Euler–Rayleigh sums for a confined well in three dimensions

(a) A particle in three dimensions is kept in r < 1, with ∂ψ/∂n = −4ψ at r = 1. It has H = p² − λv, with ħ = 1 and v = 1/r − 1. Enclose the coupling λ₁ above which it has a negative level. Also bound the next such coupling λ₂ with the same symmetry.
(b) Enclose the coupling λ₁ above which it has a negative level with angular momentum ℓ = 1. The rest is as in (a).
(c) Enclose the coupling λ₁ above which it has a negative level with angular momentum ℓ = 2. The rest is as in (a).

Bounds are rounded outwards (lower ones down, upper ones up). Gaps and percentages come from the rounded numbers as printed.

(a) The lowest state f is radial. Here ∇²f = f″ + 2f′/r, with weight r². The wall sets f′(1) = −4f(1). The regular solution of −∇²f = λvf is Σ(−λ)ᵏfₖ, with f₀ = 1, and each rⁿ in vfₖ puts rⁿ⁺²/((n + 2)(n + 3)) into fₖ₊₁. With cₖ = fₖ(1) + fₖ′(1)/4, Σ(−λ)ᵏcₖ is entire of order ½ and equals Π(1 − λ/λⱼ). Newton's identities give sₖ = Σλⱼ⁻ᵏ, and sₖ^(−1/k) < λ₁ < sₖ₋₁/sₖ.

Order 1:
  f₁ = r/2 − r²/6
  c₁ = 5/8 − 1/4 = 3/8
  s₁ = c₁ = 3/8
so λ₁ ≥ 2.66.

Order 2:
  f₂ = r²/12 − r³/18 + r⁴/120
  c₂ = 1/8 − 7/72 + 1/60 = 2/45
  s₂ = c₁s₁ − 2c₂ = 9/64 − 4/45 = 149/2880
so λ₁ ≥ 4.39 and λ₁ ≤ 7.25.

Order 3:
  f₃ = r³/144 − r⁴/144 + 23r⁵/10800 − r⁶/5040
  c₃ = 7/576 − 1/72 + 23/4800 − 1/2016 = 43/16800
  s₃ = c₁s₂ − c₂s₁ + 3c₃ = 149/7680 − 1/60 + 43/5600 = 933/89600
so λ₁ ≥ 4.579 and λ₁ ≤ 4.969.

Order 4:
  f₄ = r⁴/2880 − r⁵/2160 + 7r⁶/32400 − 11r⁷/264600 + r⁸/362880
  c₄ = 1/1440 − 1/960 + 7/12960 − 121/1058400 + 1/120960 = 1103/12700800
  s₄ = c₁s₃ − c₂s₂ + c₃s₁ − 4c₄ = 2799/716800 − 149/64800 + 43/44800 − 1103/3175200 = 901417/406425600
so λ₁ ≥ 4.608 and λ₁ ≤ 4.695.

So 4.608 ≤ λ₁ ≤ 4.695, a gap of 1.9% of λ₁ itself. Numerically (uncertified) λ₁ ≈ 4.6150. On the same scale the lower bounds 2.660, 4.390, 4.579 and 4.608 miss it by 42%, 4.9%, 0.78% and 0.15%, and the upper bounds 7.250, 4.969 and 4.695 by 57%, 7.7% and 1.7%.

Removing the first term from s₂, which works best, gives λ₂ ≥ (149/2880 − 1/4.695²)^(−1/2) ≥ 12.5, against about 16.7 (uncertified).

(b) Writing ψ = rYf(r), with Y a spherical harmonic, makes f a radial function in 5 dimensions, with ∇²f = f″ + 4f′/r and weight r⁴. The wall sets f′(1) = −5f(1). The regular solution of −∇²f = λvf is Σ(−λ)ᵏfₖ, with f₀ = 1, and each rⁿ in vfₖ puts rⁿ⁺²/((n + 2)(n + 5)) into fₖ₊₁. With cₖ = fₖ(1) + fₖ′(1)/5, Σ(−λ)ᵏcₖ is entire of order ½ and equals Π(1 − λ/λⱼ).

Order 1:
  f₁ = r/4 − r²/10
  c₁ = 3/10 − 7/50 = 4/25
  s₁ = c₁ = 4/25
so λ₁ ≥ 6.2.

Order 2:
  f₂ = r²/40 − 7r³/360 + r⁴/280
  c₂ = 7/200 − 7/225 + 9/1400 = 13/1260
  s₂ = c₁s₁ − 2c₂ = 16/625 − 13/630 = 391/78750
so λ₁ ≥ 14.1 and λ₁ ≤ 32.3.

Order 3:
  f₃ = r³/720 − r⁴/630 + 29r⁵/50400 − r⁶/15120
  c₃ = 1/450 − 1/350 + 29/25200 − 11/75600 = 1/2700
  s₃ = c₁s₂ − c₂s₁ + 3c₃ = 782/984375 − 13/7875 + 1/900 = 1003/3937500
so λ₁ ≥ 15.77 and λ₁ ≤ 19.5.

So 15.77 ≤ λ₁ ≤ 19.50, a gap of 23% of λ₁ itself. Numerically (uncertified) λ₁ ≈ 16.359. On the same scale the lower bounds 6.20, 14.10 and 15.77 miss it by 62%, 14% and 3.6%, and the upper bounds 32.30 and 19.50 by 97% and 19%.

Removing the first term from s₂, which works best, gives λ₂ ≥ (391/78750 − 1/19.5²)^(−1/2) ≥ 20.6, against about 36.3 (uncertified).

(c) Writing ψ = r²Yf(r), with Y a spherical harmonic, makes f a radial function in 7 dimensions, with ∇²f = f″ + 6f′/r and weight r⁶. The wall sets f′(1) = −6f(1). The regular solution of −∇²f = λvf is Σ(−λ)ᵏfₖ, with f₀ = 1, and each rⁿ in vfₖ puts rⁿ⁺²/((n + 2)(n + 7)) into fₖ₊₁. With cₖ = fₖ(1) + fₖ′(1)/6, Σ(−λ)ᵏcₖ is entire of order ½ and equals Π(1 − λ/λⱼ).

Order 1:
  f₁ = r/6 − r²/14
  c₁ = 7/36 − 2/21 = 25/252
  s₁ = c₁ = 25/252
so λ₁ ≥ 10.

Order 2:
  f₂ = r²/84 − 5r³/504 + r⁴/504
  c₂ = 1/63 − 5/336 + 5/1512 = 13/3024
  s₂ = c₁s₁ − 2c₂ = 625/63504 − 13/1512 = 79/63504
so λ₁ ≥ 28.3 and λ₁ ≤ 79.8.

Order 3:
  f₃ = r³/2016 − 11r⁴/18144 + r⁵/4200 − r⁶/33264
  c₃ = 1/1344 − 55/54432 + 11/25200 − 1/16632 = 3293/29937600
  s₃ = c₁s₂ − c₂s₁ + 3c₃ = 1975/16003008 − 325/762048 + 3293/9979200 = 118463/4400827200
so λ₁ ≥ 33.3 and λ₁ ≤ 46.3.

So 33.3 ≤ λ₁ ≤ 46.3, a gap of 36% of λ₁ itself. Numerically (uncertified) λ₁ ≈ 36.00. On the same scale the lower bounds 10.0, 28.3 and 33.3 miss it by 72%, 21% and 7.5%, and the upper bounds 79.8 and 46.3 by 122% and 29%.

Removing the first term from s₃, which works best, gives λ₂ ≥ (118463/4400827200 − 1/46.3³)^(−1/3) ≥ 39, against about 63.8 (uncertified).